Young-diagram inequalities for an SU(3) strip with two sites and two triangles per cell

For each n ∈ ℤ, the sites aₙ and bₙ have three states (colours), P swaps two sites, and

H = Σₙ [P(aₙ, bₙ) + P(bₙ, aₙ₊₂) + P(aₙ, aₙ₊₁) + P(aₙ, aₙ₊₂)].

Bound the ground-state energy per cell, e, in exact rationals.

Bounds and percentage ranges are rounded outwards (lower ends down, upper ends up), but values after ≈ are rounded to the nearest. The gap and percentages come from the printed bounds.

Averaged over n, let x = ⟨P(aₙ, bₙ) + P(bₙ, aₙ₊₂)⟩/2, y = ⟨P(aₙ, aₙ₊₁)⟩ and z = ⟨P(aₙ, aₙ₊₂)⟩, so that e = 2x + y + z. A block here is two groups of sites, with one coupling inside each and one between them. The sum P(A) of all swaps in a group equals Σ(column − row) over the boxes of its Young diagram, which has at most three rows and is written by row lengths. The swaps across are P(A; B) = P(A ∪ B) − P(A) − P(B), and α⊗β → γ gives the diagrams of A, B and A ∪ B. A block's lowest level, averaged over its images under the lattice's symmetries, is a linear inequality on the means, and a linear program combines these.

Single bonds give x ≥ −1, y ≥ −1 and z ≥ −1, so e ≥ −2 − 1 − 1 = −4. Such blocks of three gain nothing in x, y and z alone.

Blocks of four sites:
- P(a₁, a₃; b₁, a₂) is least for [11]⊗[2] → [211], at −2 + 1 − 1 = −2, tied with [2]⊗[11] → [211] and [2]⊗[2] → [22], so x + y ≥ −1 (the last optimum had −2).
- P(a₁, b₁, a₅; a₃) is least for [21]⊗[1] → [211], at −2 − 0 = −2, so x + 2z ≥ −2 (was −3).
- P(a₁, b₁, b₃; a₃) is least for [21]⊗[1] → [211], at −2 − 0 = −2, so 2x + z ≥ −2 (was −3).
Then e = (x + y) + (1/3)(x + 2z) + (1/3)(2x + z) ≥ −1 − 2/3 − 2/3 = −7/3 ≈ −2.3333. An optimal point is x = −2/3, y = −1/3, z = −2/3.

Blocks of five sites:
- P(a₁, b₁, b₃, a₅; a₃) is least for [22]⊗[1] → [221], at −2 − 0 = −2, tied with [31]⊗[1] → [311], so x + z ≥ −1 (was −4/3).
Then e = (x + y) + (x + z) ≥ −1 − 1 = −2. An optimal point is x = −1/2, y = −1/2, z = −1/2.

Blocks of up to six sites:
- P(a₁, b₁, a₂, b₃, a₄; a₃) is least for [32]⊗[1] → [321], at 0 − 2 = −2, tied with [41]⊗[1] → [411], so 2x + 2y + z ≥ −2 (was −5/2).
- P(a₁, b₁, a₂, b₃, a₅; a₃) is least for [32]⊗[1] → [321], at 0 − 2 = −2, tied with [41]⊗[1] → [411], so 2x + y + 2z ≥ −2 (was −5/2).
- 2P(a₁, a₃; b₁) − P(a₁, a₃) is least for [11]⊗[1] → [111], at 2(−3 + 1) − (−1) = −3, tied with [2]⊗[1] → [21], so 4x − z ≥ −3.
Then e = (2/7)(2x + 2y + z) + (3/7)(2x + y + 2z) + (1/7)(4x − z) ≥ −4/7 − 6/7 − 3/7 = −13/7 ≈ −1.8571. An optimal point is x = −11/14, y = −1/7, z = −1/7.

All two-group blocks of up to six among nine consecutive sites (ordered a₁, b₁, a₂, …), with 13 unknowns, stay at −13/7.

From above, take products of antisymmetrized blocks. A swap is −1 inside one, and between blocks its mean is the chance of equal colours. Periods of 1, 2, 3 and 4 cells were searched.
- Single sites, repeated every three cells: give colour 1 to a₁, b₃, colour 2 to b₁, a₂ and colour 3 to b₂, a₃. Then x = 0, y = 0 and z = 0, so e ≤ 0.
- Pairs, repeated every three cells: antisymmetrize b₁a₃ in colours {1, 2} and a₂b₂ in colours {1, 2}; give colour 3 to a₁, b₃. Then x = (4×0 − 2×1)/6 = −1/3, y = (2×0 + 1/2)/3 = 1/6 and z = (2×0 + 1/2)/3 = 1/6, so e ≤ −1/3 ≈ −0.3333.
- Up to three sites, repeated every three cells: antisymmetrize b₁a₃b₃ in a singlet and a₂b₂a₄ in a singlet. Then x = (2×1/3 − 4×1)/6 = −5/9, y = 1/3 and z = (2×1/3 − 1)/3 = −1/9, so e ≤ −8/9 ≈ −0.8889.

Numerically, weighted clusters of 9 sites certify e ≥ −1.524 (2 s), and a matrix-product state of bond dimension 32 certifies e ≤ −1.280 (3 s). The gap between the rational bounds −13/7 and −8/9 is 0.968, about 37% of the best upper bound's depth below the infinite-temperature energy of 4/3. By the numerical bounds, the rational lower bound's own error is 34 to 60% of that gap.

The matrix-product state has x = −0.5799, y = 0.0484 and z = −0.1687 (uncertified). Its excess over −13/7, which includes its own error, is the sum of each inequality's slack times its multiplier:

inequality | slack | multiplier | product
2x + 2y + z ≥ −2 | 0.7683 | 2/7 | 0.2195
2x + y + 2z ≥ −2 | 0.5512 | 3/7 | 0.2362
4x − z ≥ −3 | 0.8491 | 1/7 | 0.1213

These products, from the rounded means, add up to 0.5770.

With coupling J on the z bonds, e = 2x + y + Jz. Other blocks can then be used too:
- P(a₁, a₄; a₂, a₃) is least for [11]⊗[2] → [211], at −2 + 1 − 1 = −2, tied with [2]⊗[11] → [211] and [2]⊗[2] → [22], so y + z ≥ −1.

J | optimal x, y, z | e ≥
0 to 1/4 | −3/4, −1/4, 0 | −7/4
1/4 to 2 | −11/14, −1/7, −1/7 | −12/7 − (1/7)J
2 to 4 | 0, 0, −1 | −J